Critical couplings of the finite-range well (2 − 3r)², from Birman–Schwinger traces

In the continuum in three dimensions, H = −∇² − g v(r) (ħ = 1, mass ½), with v(r) = (2 − 3r)² for r < 1 and v = 0 beyond. Bound states with ℓ = 0 appear at couplings g₁ < g₂ < …. Bound the first two from the sums Tₙ = Σⱼ gⱼ⁻ⁿ, then repeat for ℓ = 1 and for ℓ = 2.

Bounds are rounded outwards (lower ones down, upper ones up). Percentages come from the printed numbers.

At zero energy the radial function is f, with f″ + 2f′/r = −g v f and f(0) = 1. It joins 1/r at r = 1 when the Jost function D(g) = f(1) + f′(1) vanishes. In f = Σ(−g)ⁿfₙ, with f₀ = 1, the step from v fₙ to fₙ₊₁ turns r^p into r^(p+2)/((p + 2)(p + 3)). With D = Σ(−g)ⁿdₙ, so that dₙ₊₁ = ∫₀¹ r v fₙ dr:

v f₀ = 4 − 12r + 9r²
f₁ = 2r²/3 − r³ + 9r⁴/20
d₁ = 2 − 4 + 9/4 = 1/4 = 0.25
v f₁ = 8r²/3 − 12r³ + 99r⁴/5 − 72r⁵/5 + 81r⁶/20
f₂ = 2r⁴/15 − 2r⁵/5 + 33r⁶/70 − 9r⁷/35 + 9r⁸/160
d₂ = 2/3 − 12/5 + 33/10 − 72/35 + 81/160 = 53/3360 ≈ 0.01577381
v f₂ = 8r⁴/15 − 16r⁵/5 + 276r⁶/35 − 72r⁷/7 + 423r⁸/56 − 837r⁹/280 + 81r¹⁰/160
f₃ = 4r⁶/315 − 2r⁷/35 + 23r⁸/210 − 4r⁹/35 + 423r¹⁰/6160 − 279r¹¹/12320 + 27r¹²/8320
d₃ = 4/45 − 16/35 + 69/70 − 8/7 + 423/560 − 837/3080 + 27/640 = 5/12672 ≈ 0.0003945707
v f₃ = 16r⁶/315 − 8r⁷/21 + 26r⁸/21 − 16r⁹/7 + 579r¹⁰/220 − 171r¹¹/88 + 4131r¹²/4576 − 243r¹³/1001 + 243r¹⁴/8320
f₄ = 2r⁸/2835 − 4r⁹/945 + 13r¹⁰/1155 − 4r¹¹/231 + 193r¹²/11440 − 171r¹³/16016 + 1377r¹⁴/320320 − 81r¹⁵/80080 + 243r¹⁶/2263040
d₄ = 203/39536640 ≈ 5.134478×10⁻⁶
d₅ ≈ 4.079190×10⁻⁸

Decimals are shown rounded, and later steps use unrounded values. D is the determinant Π(1 − g/gⱼ) of a positive kernel, so T₁ = d₁, T₂ = d₁T₁ − 2d₂, and so on by Newton's identities:

T₂ = 1/16 − 53/1680 = 13/420 ≈ 0.03095238
T₃ = 13/1680 − 53/13440 + 5/4224 = 23/4620 ≈ 0.004978355
T₄ = 23/18480 − 689/1411200 + 5/50688 − 203/9884160 = 15787/18918900 ≈ 0.0008344565
T₅ ≈ 0.0001412198

Positivity means Tₙ^(−1/n) < g₁ < Tₙ₋₁/Tₙ. By Bonferroni's inequalities, the first zero of D cut off at order n is a lower bound for odd n and an upper one for even n. A validated node count gives 5.8900069 < g₁ < 5.8900070, and brackets give each printed bound's relative error, from the middle of that interval.

n | Tₙ^(−1/n) | Tₙ₋₁/Tₙ | zero at order n
1 | 4.00 (32%) | none | 4.00 (32%)
2 | 5.68 (3.6%) | 8.08 (37%) | none
3 | 5.856 (0.58%) | 6.22 (5.6%) | 5.834 (0.95%)
4 | 5.8836 (0.11%) | 5.966 (1.3%) | 5.8928 (0.047%)
5 | 5.8887 (0.022%) | 5.909 (0.32%) | 5.889918 (0.0015%)

Four traces also define a 2×2 Ritz problem, (T₁ − gT₂)(T₃ − gT₄) = (T₂ − gT₃)², or g² − (2382765/45643)g + 963270/3511 = 0. Its roots G₁ ≈ 5.9288 and G₂ ≈ 46.276 give g₁ ≤ 5.929, 1.9 times closer than T₃/T₄, and g₂ ≤ 46.3. Taking G₂⁻⁴ ≈ 2.18×10⁻⁷ out of T₄ raises that trace's bound from 5.88368 to g₁ ≥ 5.88406, which removes 6.0% of its error. Taking G₁⁻² ≈ 0.028449 out of T₂ gives g₂ ≥ 19.9, which is 14% below the node count's g₂ ≈ 23.049.

For ℓ = 1, the divisor is (p + 2)(p + 5) and D = f(1) + f′(1)/3:
v f₀ = 4 − 12r + 9r²
f₁ = 2r²/5 − 2r³/3 + 9r⁴/28
d₁ = 2/3 − 4/3 + 3/4 = 1/12 ≈ 0.08333333
v f₁ = 8r²/5 − 112r³/15 + 451r⁴/35 − 69r⁵/7 + 81r⁶/28
f₂ = 2r⁴/35 − 14r⁵/75 + 451r⁶/1890 − 69r⁷/490 + 81r⁸/2464
d₂ = 2/15 − 112/225 + 451/630 − 23/49 + 27/224 = 101/39200 ≈ 0.002576531
v f₂ = 8r⁴/35 − 752r⁵/525 + 17524r⁶/4725 − 56302r⁷/11025 + 256709r⁸/64680 − 35829r⁹/21560 + 729r¹⁰/2464
f₃ = 4r⁶/945 − 376r⁷/18375 + 4381r⁸/103950 − 28151r⁹/595350 + 256709r¹⁰/8408400 − 35829r¹¹/3320240 + 81r¹²/49280
d₃ = 37019/922078080 ≈ 0.00004014736
d₄ ≈ 3.718780×10⁻⁷
T₂ = 1/144 − 101/19600 = 79/44100 ≈ 0.001791383
T₃ = 79/529200 − 101/470400 + 37019/307359360 = 1321/24012450 ≈ 0.00005501313
T₄ ≈ 4.5844274×10⁻⁶ − 4.6155537×10⁻⁶ + 3.3456133×10⁻⁶ − 1.4875121×10⁻⁶ ≈ 1.826975×10⁻⁶
Then g² − 217.9600g + 5582.604 = 0, so 27.20 ≤ g₁ ≤ 29.7 and, from T₃, 39.1 ≤ g₂ ≤ 189.

For ℓ = 2, the divisor is (p + 2)(p + 7) and D = f(1) + f′(1)/5:
v f₀ = 4 − 12r + 9r²
f₁ = 2r²/7 − r³/2 + r⁴/4
d₁ = 2/5 − 4/5 + 9/20 = 1/20 = 0.05
v f₁ = 8r²/7 − 38r³/7 + 67r⁴/7 − 15r⁵/2 + 9r⁶/4
f₂ = 2r⁴/63 − 19r⁵/175 + 67r⁶/462 − 5r⁷/56 + 9r⁸/416
d₂ = 2/35 − 38/175 + 67/210 − 3/14 + 9/160 = 17/16800 ≈ 0.001011905
v f₂ = 8r⁴/63 − 428r⁵/525 + 12524r⁶/5775 − 1691r⁷/550 + 19725r⁸/8008 − 387r⁹/364 + 81r¹⁰/416
f₃ = 4r⁶/2079 − 107r⁷/11025 + 3131r⁸/150150 − 1691r⁹/69300 + 263r¹⁰/16016 − 387r¹¹/64064 + 27r¹²/28288
d₃ = 2623/232848000 ≈ 0.00001126486
v f₃ = 16r⁶/2079 − 7508r⁷/121275 + 38046r⁸/175175 − 686096r⁹/1576575 + 32803r¹⁰/60060 − 176507r¹¹/400400 + 1341r¹²/5984 − 71685r¹³/1089088 + 243r¹⁴/28288
f₄ = 2r⁸/27027 − 3754r⁹/7640325 + 6341r¹⁰/4379375 − 42881r¹¹/17342325 + 32803r¹²/12252240 − 176507r¹³/93693600 + 1341r¹⁴/1591744 − 4779r¹⁵/21781760 + 81r¹⁶/3168256
d₄ ≈ 7.958735×10⁻⁸
T₂ = 1/400 − 17/8400 = 1/2100 ≈ 0.0004761905
T₃ = 1/42000 − 17/336000 + 2623/77616000 = 17/2425500 ≈ 7.008864×10⁻⁶
T₄ ≈ 3.504432×10⁻⁷ − 4.818594×10⁻⁷ + 5.632430×10⁻⁷ − 3.183494×10⁻⁷ ≈ 1.134774×10⁻⁷
Then g² − 475.5698g + 25176.95 = 0, so 54.4 ≤ g₁ ≤ 60.7 and, from T₃, 73.3 ≤ g₂ ≤ 415.

In these two cases node counts give g₁ ≈ 27.875 and 56.310, and g₂ ≈ 49.525 and 93.239, so g₂/g₁ goes from 3.91 to 1.78 and 1.66. Bargmann's 1/T₁ now falls short of g₁ by 57% and 64%, and T₂^(−1/2) by 15% and 19%. Since 46.3 < 54.4, the second ℓ = 0 level binds before the first ℓ = 2 level.